⁶⁰Zn in Elliott's model with Majorana exchange, spin–orbit coupling and pairing: Casimir bounds

⁶⁰Zn is modelled as ten protons and ten neutrons in the pf shell, a finite basis of ten oscillator orbitals, outside ⁴⁰Ca. In MeV,
H = −0.02 Q·Q − 0.5 M − 2 Σl·s − 0.4 P,
where Q = Σ √(16π/5) r²Y₂ is Elliott's quadrupole operator within the shell (oscillator length 1), M sums the exchange of positions over all pairs, Σl·s is the spin–orbit coupling, and P is isovector pairing, which has the eigenvalue 10 on one fully coherent L = S = 0 pair. Bound the ground-state energy E.

Bounds are rounded outwards (lower ones down, upper ones up). Gaps come from the printed numbers.

E is at least the sum of the terms' separate minima, which group theory bounds. Q·Q = 4C − 3L(L + 1) ≤ 4C, with the SU(3) Casimir C = λ² + μ² + λμ + 3λ + 3μ. The orbital symmetry is a Young diagram of 20 boxes, with at most four columns (for the four spin–isospin states). Its greatest C comes from giving its rows to orbitals (n_z, n_x, n_y) in an extreme order, with λ = Σ(n_z − n_x) and μ = Σ(n_x − n_y). For [4 4 4 4 4],
4·(3,0,0) + 4·(2,1,0) + 4·(2,0,1) + 4·(1,2,0) + 4·(1,1,1) = (36, 16, 8), so (λ, μ) = (20, 8) and C = 708.
Another order gives 4·(3,0,0) + 4·(2,1,0) + 4·(1,2,0) + 4·(2,0,1) + 4·(0,3,0) = (32, 24, 4), so (λ, μ) = (8, 20) and C = 708.
M is fixed by the diagram, as pairs in a row minus pairs in a column: 30 − 40 = −10.
The best eight of the 55 diagrams are:
diagram | quanta | (λ, μ) | C | M | −0.08 C − 0.5 M
[4 4 4 4 4] | (36, 16, 8) | (20, 8) | 708 | −10 | −51.64
[4 4 4 4 3 1] | 4·(3,0,0) + 4·(2,1,0) + 4·(2,0,1) + 4·(1,2,0) + 3·(1,1,1) + (1,0,2) = (36, 15, 9) | (21, 6) | 684 | −14 | −47.72
[4 4 4 4 2 2] | 4·(3,0,0) + 4·(2,1,0) + 4·(2,0,1) + 4·(1,2,0) + 2·(1,1,1) + 2·(0,3,0) = (34, 20, 6) | (14, 14) | 672 | −16 | −45.76
[4 4 4 4 2 1 1] | 4·(3,0,0) + 4·(2,1,0) + 4·(1,2,0) + 4·(0,3,0) + 2·(2,0,1) + (1,1,1) + (0,2,1) = (29, 27, 4) | (2, 23) | 654 | −18 | −43.32
[4 4 4 3 3 2] | 4·(3,0,0) + 4·(2,1,0) + 4·(2,0,1) + 3·(1,2,0) + 3·(1,1,1) + 2·(1,0,2) = (36, 13, 11) | (23, 2) | 654 | −18 | −43.32
[4 4 4 3 3 1 1] | 4·(3,0,0) + 4·(2,1,0) + 4·(2,0,1) + 3·(1,2,0) + 3·(1,1,1) + (1,0,2) + (0,3,0) = (35, 16, 9) | (19, 7) | 621 | −20 | −39.68
[4 4 4 3 2 2 1] | 4·(3,0,0) + 4·(2,1,0) + 4·(2,0,1) + 3·(1,2,0) + 2·(1,1,1) + 2·(1,0,2) + (0,3,0) = (35, 15, 10) | (20, 5) | 600 | −22 | −37
[4 4 4 4 1 1 1 1] | 4·(3,0,0) + 4·(2,1,0) + 4·(2,0,1) + 4·(1,2,0) + (1,1,1) + (1,0,2) + (0,3,0) + (0,2,1) = (34, 18, 8) | (16, 10) | 594 | −22 | −36.52

Next, l·s is 3/2 in f7/2, 1/2 in p3/2, −1 in p1/2 and −2 in f5/2. Filling in that order with protons and with neutrons, Σl·s ≤ 2·[8·(3/2) + 2·(1/2)] = 26. The SO(5) quasi-spin Casimir gives P = (20 − v)(26 − v)/8 + [t(t + 1) − T(T + 1)]/2, when v nucleons of isospin t are unpaired. For T ≥ 0, its greatest values are 65 at (v, t, T) = (0, 0, 0), 62 at (0, 0, 2), 55 at (0, 0, 4), 55 at (2, 1, 0) and 54 at (2, 1, 1). Together, E ≥ −51.64 − 2·26 − 0.4·65 = −129.64 MeV.

The density-matrix conditions DQG (⟨O†O⟩ ≥ 0 for O quadratic in the nucleon operators) and T1, T2 (⟨O†O + OO†⟩ ≥ 0 for cubic O) treat the terms together. The caps Q·Q ≤ 2832, M ≤ −10, Σl·s ≤ 26 and P ≤ 65 can be added to them. Gaps to the best upper bound are shares of the quadrupole energy's cap, 56.64 MeV, and the relaxations' means are uncertified.
method | bound | gap | ⟨Q·Q⟩ | ⟨M⟩ | ⟨Σl·s⟩ | ⟨P⟩ | time
separate minima | ≥ −129.64 | 116% | – | – | – | – | –
DQG | ≥ −119.89 | 99% | 4968.68 | −10.02 | 0.00 | 63.80 | 0.3 s
DQG, caps | ≥ −98.13 | 60% | 2832.00 | −14.17 | 13.36 | 54.62 | 0.3 s
DQG, T1, T2 | ≥ −80.91 | 30% | 2441.28 | −14.91 | 11.46 | 41.55 | 29 s
DQG, T1, T2, caps | ≥ −80.91 | 30% | 2441.28 | −14.91 | 11.46 | 41.55 | 35 s
Hartree–Fock | ≤ −63.95 | – | 2184.70 | −16.46 | 11.25 | 15.00 | 0.3 s

The DQG optimum exceeds Q·Q's cap by 2136.68. Adding one cap alone raises its bound to −98.13 for Q·Q, and the others change nothing to these digits. With T1 and T2, the caps add nothing to these digits. In the best trial state, the terms fall short of their caps by 0.02·(2832 − 2184.70) ≈ 12.95 MeV (Q·Q), 0.5·(−10 − (−16.46)) ≈ 3.23 MeV (M), 2·(26 − 11.25) ≈ 29.50 MeV (Σl·s) and 0.4·(65 − 15.00) ≈ 20.00 MeV (P). In all, −80.91 ≤ E ≤ −63.95 MeV, with the lower bound from the row for DQG, T1 and T2, whose own certificate isn't printed.